Relaxation rate of a kinetically constrained three-state chain

In equilibrium the sites of an infinite chain independently hold 0, 1 or 2, with probabilities 1/4, 1/2 and 1/4. Site i is redrawn at rate 1 in the surroundings 0·0, 0·1, 1·0, 1·1, 1·2, 2·0, 2·1, 2·2 (the dot is site i), and is frozen otherwise. Bound the generator's gap Δ.

All bounds are rounded outwards (lower ones down, upper ones up). The percentage width comes from the printed bounds, as does the percentage after “at least”, which is rounded down.

Minus the generator is H = Σhᵢ, where hᵢ = g(1 − average over site i), and the rate g depends on the context, which is written with a dot for that site. A site with 1 on its right is always mobile, so that string can spread to free any site, and only constants are invariant.

On 2 free sites (in parentheses) between fixed ones, the slowest blocks of H are
0(00,01,02,10,11,12,20,21,22)0 (and 3 more with this spectrum): [[6,−2,−1,−2,0,0,−1,0,0], [−1,5,−1,0,−2,0,0,−1,0], [−1,−2,3,0,0,0,0,0,0], [−1,0,0,5,−2,−1,−1,0,0], [0,−1,0,−1,4,−1,0,−1,0], [0,0,0,−1,−2,3,0,0,0], [−1,0,0,−2,0,0,6,−2,−1], [0,−1,0,0,−2,0,−1,5,−1], [0,0,0,0,0,0,−1,−2,3]]/4, eigenvalues 0, 1/2 (×2), 1 (×2), 3/2 (×2), 2 (×2)
0(00,01,10,11,12,20,21,22)2: [[3,0,−2,0,0,−1,0,0], [0,3,0,−2,0,0,−1,0], [−1,0,5,−2,−1,−1,0,0], [0,−1,−1,4,−1,0,−1,0], [0,0,−1,−2,3,0,0,0], [−1,0,−2,0,0,6,−2,−1], [0,−1,0,−2,0,−1,5,−1], [0,0,0,0,0,−1,−2,3]]/4, eigenvalues 0, 1/2 (×2), 3/4, 5/4, 3/2 (×2), …

A short certificate, checked exactly, is M = 0.5{h₁,h₂} + 0.5{h₂,h₃} + {h₁,h₃} + ΣᵢΣ_P aᵢ(P) Pᵢ ≥ 0, where h = ΣP, with one projector P for each context:
context | a₁, a₂, a₃ | 1 − Σa
0·0 | 0.25, 0.48, −0.17 | 0.44
0·1 | 0.36, 0.45, −0.25 | 0.44
1·0 | 0.27, 0.15, 0.14 | 0.44
1·1 | 0.22, 0.12, 0.22 | 0.44
1·2 | −0.25, 0.45, 0.36 | 0.44
2·0 | 0.25, 0.08, 0.23 | 0.44
2·1 | 0.13, 0.15, 0.28 | 0.44
2·2 | −0.17, 0.48, 0.25 | 0.44
The anticommutators have total weight 1 at each distance up to 2, as in H², and farther terms commute and have products ≥ 0. So the translates of M add up to at most H² − 0.44H, and Δ ≥ 0.44.

Upper bounds. A test function Σₓe^(ikx)uₓ gives Δ ≤ f/S, its Dirichlet form over its variance, per site. Below, [w] is 1 where the string w occurs and 0 elsewhere. For u = [0] at k = 0, f sums probability × rate × |change|² over one direction of each move that contributes: 0(1→0)0 1/32 × 1/4 × 1; 0(1→0)1 1/16 × 1/4 × 1; 0(2→0)0 1/64 × 1/4 × 1; 0(2→0)1 1/32 × 1/4 × 1; 1(1→0) 1/4 × 1/4 × 1; 1(2→0) 1/8 × 1/4 × 1; 2(1→0) 1/8 × 1/4 × 1; 2(2→0) 1/16 × 1/4 × 1. S is the Fourier sum of the covariances at all distances. The best few distinct bounds from each length of string, with k the best multiple of π/2 or π/3 for each u:
u | mean | covariance at distance 0, 1, … | k | S | f | Δ ≤
[0] | 1/4 | 3/16 | 0 | 3/16 | 45/256 | 15/16
[02] | 1/16 | 15/256, −1/256 | π | 17/256 | 9/128 | 18/17
[11] | 1/4 | 3/16, 1/16 | 0 | 5/16 | 3/8 | 6/5
[002] | 1/64 | 63/4096, −1/4096, −1/4096 | π | 63/4096 | 41/2048 | 82/63
[111] | 1/8 | 7/64, 3/64, 1/64 | 0 | 15/64 | 11/32 | 22/15
Optimizing u on 1, 2, 3, 4, 5 sites (2, 6, 18, 54, 162 parameters, 0.08 s) gives Δ ≤ 15/16, 0.862, 0.729, 0.70751, 0.70744 at k = 0, π, π, π, π.

Lower bounds. Let εₘ be the least nonzero level of m consecutive terms with the worst fixed boundary. Terms more than 1 apart commute, so their products are ≥ 0, and ‖h‖ ≤ 1. Squaring the block and adding its translates, as Knabe did, then gives Δ ≥ (mεₘ − 1)/(m − 1). Gosset and Mozgunov's weights j(m + 1 − j) on the terms give (35/32)(ε₅ − 1/7) at m = 5. More flexibly, a semidefinite program makes Σᵢⱼhᵢhⱼ/(m − |i − j|) − γΣhᵢ/m + Y⊗1 − 1⊗Y ≥ 0 on the block, where Y acts on the excited states of m − 1 terms, within each class of strings that they connect. Over all translates Y cancels and only distant products are missing, so H² ≥ γH and Δ ≥ γ.
m | largest matrix | εₘ ≥ | that boundary | Knabe | Gosset–Mozgunov | unknowns in Y | γ | seconds
2 | 9 | 1/2 | 0…0 | none | none | 24 | 0.298 | 0.03
3 | 27 | 0.3169 | 0…2 | none | 0.0234 | 316 | 0.616 | 0.08
4 | 81 | 0.3563 | 0…2 | 0.141 | 0.186 | 3159 | 0.70722 | 6
5 | 243 | 0.3607 | 0…2 | 0.200 | 0.238 | – | not run | 0.2

What mattered at m = 3. Each version of that inequality is limited by a worst block state (uncertified), whose products at distance 0, 1, … add up to about the best γ, in units of its energy. With Y = 0 it has 25, 50, 25% of its energy on successive terms, whereas Y forces equal shares.
version | % of its energy in the leading contexts | products by distance | γ
Y = 0 | 0·1: 27, 1·2: 27, 0·0: 21, 2·2: 21, the rest: 4 | 1.000, −1.025, ≈0 | none
no products beyond distance 1 | 0·1: 19.0, 1·2: 19.0, 0·0: 12.6, 2·2: 12.6, the rest: 36.8 | 1.000, −0.584 | 0.416
full | 0·1: 18, 1·2: 18, 1·0: 12, 2·1: 12, the rest: 40 | 1.000, −0.493, 0.110 | 0.616

So 0.70722 ≤ Δ ≤ 0.70744, a width of 0.031% of the upper bound. The level ε₅ ≤ 0.3608, with 12, 26, 25, 26, 12% (100% in all before rounding) of its energy on successive terms, lies at least 48% below Δ: the ends put it inside the bulk gap.